Anticommutation bounds for Ising bonds with mixed axes on a strip of 9 edge-sharing triangles

With Pauli matrices X, Y, Z on 11 sites, H is the sum of
−2XᵢXⱼ on i–j = 1–2, 2–3, 2–4, 6–8, 7–8, 7–9, 8–10, 9–11
−2ZᵢZⱼ on i–j = 1–3, 3–5, 8–9, 9–10
−YᵢYⱼ on i–j = 3–4, 4–5, 4–6, 5–6, 5–7, 6–7, 10–11
Bound its lowest eigenvalue E₀.

Bounds, including those on the stars' eigenvalues, are rounded outwards (lower ones down, upper ones up). Percentages come from the printed bounds.

The 19 terms alone give E₀ ≥ −12×2 − 7×1 = −31. If strings P anticommute in pairs, (Σ cP)² = Σ c². Split H into such groups, and add up their minima:
  −2X₁X₂ − 2Z₁Z₃ ≥ −√8
  −2X₂X₃ − 2Z₃Z₅ − Y₃Y₄ ≥ −3
  −2X₂X₄ − Y₄Y₆ ≥ −√5
  −2X₆X₈ − Y₅Y₆ ≥ −√5
  −2X₇X₈ − Y₅Y₇ ≥ −√5
  −2X₇X₉ − Y₆Y₇ ≥ −√5
  −2X₈X₁₀ − 2Z₈Z₉ ≥ −√8
  −2X₉X₁₁ − 2Z₉Z₁₀ − Y₁₀Y₁₁ ≥ −3
  −Y₄Y₅ ≥ −1
So E₀ ≥ −2×√8 − 2×3 − 4×√5 − 1 ≥ −21.602.

Halving some terms between two groups does better:
  −2X₁X₂ − 2Z₁Z₃ ≥ −√8
  −2X₂X₃ − 2Z₃Z₅ − Y₃Y₄ ≥ −3
  −2X₂X₄ − Y₄Y₅ ≥ −√5
  −X₆X₈ − Y₄Y₆ ≥ −√2
  −X₆X₈ − Y₅Y₆ ≥ −√2
  −X₇X₈ − Y₅Y₇ ≥ −√2
  −X₇X₈ − Y₆Y₇ ≥ −√2
  −2X₇X₉ − 2Z₈Z₉ ≥ −√8
  −2X₈X₁₀ − Z₉Z₁₀ − 0.5Y₁₀Y₁₁ ≥ −√5.25
  −2X₉X₁₁ − Z₉Z₁₀ − 0.5Y₁₀Y₁₁ ≥ −√5.25
So E₀ ≥ −2×√8 − 3 − √5 − 4×√2 − 2×√5.25 ≥ −21.133.

Or split H into stars, each with half of each of one site's bonds. Their lowest eigenvalues are at least −1.415 for {1}, −3 for {2}, −2.292 for {3}, −1.803 for {4,5,6}, −2.237 for {7}, −3.163 for {8}, −2.829 for {9}, −1.5 for {10} and −1.119 for {11}, so E₀ ≥ −22.964.

From above, take a stabilizer state with X₂X₄ = X₆X₈ = X₇X₈ = X₇X₉ = X₈X₁₀ = X₉X₁₁ = Z₁Z₃ = Z₃Z₅ = +1. The other 11 terms average 0, as each anticommutes with one of these (X₁X₂ with Z₁Z₃, X₂X₃ with Z₁Z₃, Z₈Z₉ with X₆X₈, Z₉Z₁₀ with X₇X₉, Y₃Y₄ with X₂X₄, Y₄Y₅ with X₂X₄, Y₄Y₆ with X₂X₄, Y₅Y₆ with X₆X₈, …). So E₀ ≤ −8×2 = −16.

A Lanczos vector on 2048 states certifies E₀ ≤ −19.44378. Relative to that upper bound, the groups are 8.7% off, the stars 18% and the stabilizer state 18%. A moment bound minimizes ⟨H⟩ requiring only ⟨O†O⟩ ≥ 0, for O in the span of 1 and:
  the 33 single Paulis (59 moments after symmetry): no gain over −31
  the 19 terms, knowing only which anticommute (Lovász): E₀ ≥ −20.969, 7.8% off
  the terms, with their true products (152 moments): E₀ ≥ −20.663, 6.3% off
  + all strings on a site or bond (747 moments, 0.4 s): E₀ ≥ −19.765, 1.7% off
  + products of touching terms (1107 moments, 1 s): E₀ ≥ −19.466, 0.11% off
  + products of any two terms (3141 moments, 15 s): E₀ ≥ −19.44382, <0.001% off

Uncertified means of each type of term:
term | Lovász | last relaxation | a ground state
XX | 0.766 | 0.796 | 0.796
ZZ | 0.633 | 0.452 | 0.452
YY | 0.521 | 0.443 | 0.443